Certified bond orders and charges of an eight-site piece of the triangular lattice in the Hubbard model

The sites, with one orbital each, lie on a triangular grid:

 1   2       3
   4   5   6   7
             8

The 11 nearest-neighbour bonds are 1–2, 4–5–6–7–8, 1–4, 2–4, 2–5, 3–6, 3–7 and 6–8. The Hamiltonian is H = −t Σ hᵢⱼ + U Σ nᵢ↑nᵢ↓, where hᵢⱼ = Σσ (c†ᵢσ cⱼσ + h.c.) hops along a bond. Here t = 1 and U = 2, so energies are in units of t.

Consider the lowest state of this finite lattice model with eight electrons and total spin S = Sᶻ = 0, or the equal mixture if there are several. We bound its expectation values of 12 local operators X, such as h₂₄, n₃, n₂↑n₂↓ and S₂·S₄. A bond's order is ⟨hᵢⱼ⟩/2.

Bounds are rounded outwards (lower ones down, upper ones up). Ratios and percentages come from the printed numbers.

The one-electron levels are −2.872, −2.370, −0.203, 0, 1 (twice), 1.446 and 2, so eight free electrons close a shell below a gap of 1.000. A Lanczos vector of spin 0 over 4900 determinants shows that the lowest singlet has ⟨H⟩ ≤ −7.0182, against −6.5666 for the best determinant found, a correlation energy of 0.4516. So that singlet's ⟨X⟩ lies between the least and greatest values over all moments that obey its ceiling on ⟨H⟩, make ⟨A†B⟩ a positive semidefinite matrix, and have ⟨A†Z⟩ = 0 for Z = Σnᵢ − 8 and the total Sᶻ and S⁺. They are also invariant under spin rotations and the four permutations of the sites that preserve H. A and B run over 1, cᵢσ, nᵢ, nᵢ↑nᵢ↓, cᵢ↑cᵢ↓ and the spins Sᵢ and the families below, together with adjoints, spin-rotated images and i ↔ j.

level | added | moments | ⟨H⟩ ≥ | room under the ceiling | room/correlation energy | seconds for all X
1 | nᵢ↓cᵢ↑ on the 8 sites | 178 | −7.7806 | 0.7624 | 169% | 1.1
2 | Sᶻᵢcⱼ↑ + S⁻ᵢcⱼ↓ on the 11 bonds; Sᶻᵢcₖ↑ + S⁻ᵢcₖ↓ on the 7 pairs i, k two bonds apart | 571 | −7.1023 | 0.0841 | 19% | 7.4
3 | nᵢcⱼ↑ on the 11 bonds; c†ⱼ↓cᵢ↑cᵢ↓ on the 11 bonds; c†c and cc on all 28 pairs (the D, Q and G conditions) | 1606 | −7.0360 | 0.0178 | 3.9% | 66
4 | stationarity conditions, ⟨[H, A†B]⟩ = 0, true of any eigenstate, for A and B of the form cᵢ↑ or nᵢ↓cᵢ↑ | 1606 | −7.0347 | 0.0165 | 3.7% | 70

Each end of each interval on ⟨X⟩ has its own verified certificate.

X | free electrons | level 1 | level 2 | level 3 | level 4 | symmetry-averaged trial state
h₁₂ | 1.111 | [0.23, 1.38] | [0.75, 1.16] | [0.889, 1.068] | [0.941, 1.018] | 0.988
h₂₄ | 1.239 | [−0.30, 1.81] | [0.54, 1.51] | [1.106, 1.407] | [1.134, 1.356] | 1.335
h₂₅ | 0.794 | [0.09, 1.26] | [0.57, 0.95] | [0.682, 0.850] | [0.742, 0.789] | 0.767
h₃₆ | 0.794 | [0.03, 1.27] | [0.50, 0.92] | [0.626, 0.809] | [0.690, 0.748] | 0.722
h₃₇ | 1.093 | [0.23, 1.39] | [0.77, 1.16] | [0.893, 1.062] | [0.951, 1.012] | 0.987
h₂₄ − h₃₆ | 0.445 | [−1.20, 1.40] | [−0.22, 0.87] | [0.373, 0.721] | [0.415, 0.644] | 0.613
n₂ | 0.619 | [0.51, 1.29] | [0.61, 1.01] | [0.653, 0.783] | [0.682, 0.768] | 0.689
n₃ | 1.406 | [0.70, 1.51] | [1.00, 1.39] | [1.212, 1.346] | [1.229, 1.316] | 1.309
n₂↑n₂↓ | 0.096 | [0.00, 0.31] | [0.046, 0.172] | [0.0635, 0.1086] | [0.0788, 0.0998] | 0.0809
n₃↑n₃↓ | 0.494 | [0.00, 0.54] | [0.12, 0.44] | [0.273, 0.395] | [0.292, 0.365] | 0.357
S₂·S₄ | −0.144 | [−0.70, 0.70] | [−0.34, 0.05] | [−0.265, −0.149] | [−0.237, −0.159] | −0.221
S₃·S₆ | −0.059 | [−0.69, 0.69] | [−0.182, 0.004] | [−0.091, −0.037] | [−0.084, −0.045] | −0.057

Level 3 proves that ⟨h₂₄⟩ > ⟨h₃₆⟩ and that the interaction lowers ⟨S₂·S₄⟩. No level proves that the interaction lowers ⟨n₂↑n₂↓⟩, as in the trial state. Subtracting level 4's intervals of h₂₄ and h₃₆ would give [0.386, 0.666], 1.22 times as wide as bounding the difference itself. Stationarity narrows the intervals by 26% for h₂₄ up to 72% for h₂₅.

A worse trial state raises the ceiling. At level 3 the interval for h₃₆ then grows like this:

ceiling raised by | room | interval | width/√room
0 | 0.0178 | [0.626, 0.809] | 1.4
0.02 | 0.0378 | [0.582, 0.848] | 1.4
0.05 | 0.0678 | [0.533, 0.889] | 1.4
0.3 | 0.3178 | [0.296, 1.067] | 1.4

From the first row to the third, the width goes as the room to the power 0.50, near the ½ expected if the least energy at fixed ⟨X⟩ is quadratic in ⟨X⟩.